A Delsarte–Yudin test of the axes through an eigenspace embedding of the Gewirtz graph as a ground state of 1/r² on ℝP³⁴

N = 56 undirected axes in ℝ³⁵ act as classical particles. Two at an angle θ have the distance r = sin θ. The energy E sums 1/r² over all 1540 pairs, and E₀ is its minimum. The candidate is the axes through the vertices of the Gewirtz graph, which is distance-regular with intersection array {10, 9; 1, 2}, projected on the eigenspace 2 of its adjacency matrix and normalized.

Bounds are rounded outwards (lower ones down, upper ones up). Unlike other decimals, differences from a bound (also as percentages) use its printed value.

A vertex has 10, 45 others at graph distances 1, 2. The eigenvalue equation for the inner products t_i at distance i reads 10t₁ = 2, 1 + 9t₂ = 2t₁, so they are 1/5, −1/15. Their squares sum to 8/5 over all vertices, which confirms the dimension 56/(8/5) = 35. For axes these inner products are squared.

With t = cos²θ, a pair has f(t) = 1/(1 − t). The zonal polynomials of ℝP³⁴ are P₁ = (35t − 1)/34, P₂ = (481t² − 74t + 1)/408, P₃ = (22919t³ − 7995t² + 585t − 5)/15504, … Decimals are calculated from unrounded values, and then rounded.
t | partners n | f | P₁ | P₂ | P₃
1/225 | 45 | 225/224 | −19/765 | 4307/2581875 | −0.00016486
1/25 | 10 | 25/24 | 1/85 | −31/10625 | 2303/5046875
So E/N = ½ Σ n f = 37375/1344. The candidate's structure factors S_k = 1 + Σ n P_k are S₁ = 0, S₂ = 60008/57375, S₃ = 0.99714, so it's a 1-design. Any configuration's S_k are sums of squares, and for h = Σ c_k P_k,
2E/N = 56c₀ − h(1) + Σ n (f − h) + Σ_(k≥1) c_k S_k.
A bound needs h ≤ f and c₁, c₂, … ≥ 0.

Interpolating f at its own 1/225, 1/225, 1/25, 1/25 gives Newton coefficients 225/224, 50625/50176, 421875/401408, 1.0947792, and h = 1.0312078 + 1.1504467 P₁ + 1.1700229 P₂ + 0.74058452 P₃. It proves E₀/N ≥ 26.8276, and misses the candidate by (c₂S₂ + c₃S₃)/2 ≈ 0.981.

With S₁ = 0 the 55 partners have the mean t = 3/275, so Jensen's inequality suggests a tangent nearby. At t = 1/92, f = 92/91 and f′ = 8464/8281, so the tangent is h = 298264/289835 + (287776/289835) P₁. The slack f − h = (8464/8281)(t − 1/92)²/(1 − t) is nonnegative on [0, 1). Hence E₀/N ≥ (56c₀ − h(1))/2 = (56 × 298264/289835 − 184/91)/2, and
27.80330 ≤ E₀/N ≤ 27.80878.

These bounds differ by 0.00548, which is 0.99% of the 0.551 saved over random positions. Of the slack, 17.4% comes from t = 1/225 and 82.6% from t = 1/25. The candidate is not a ground state: numerical descent reaches a verified E/N ≤ 27.80374, which is below the candidate's E/N by 0.00504, or 92% of the gap. So 27.80330 ≤ E₀/N ≤ 27.80374.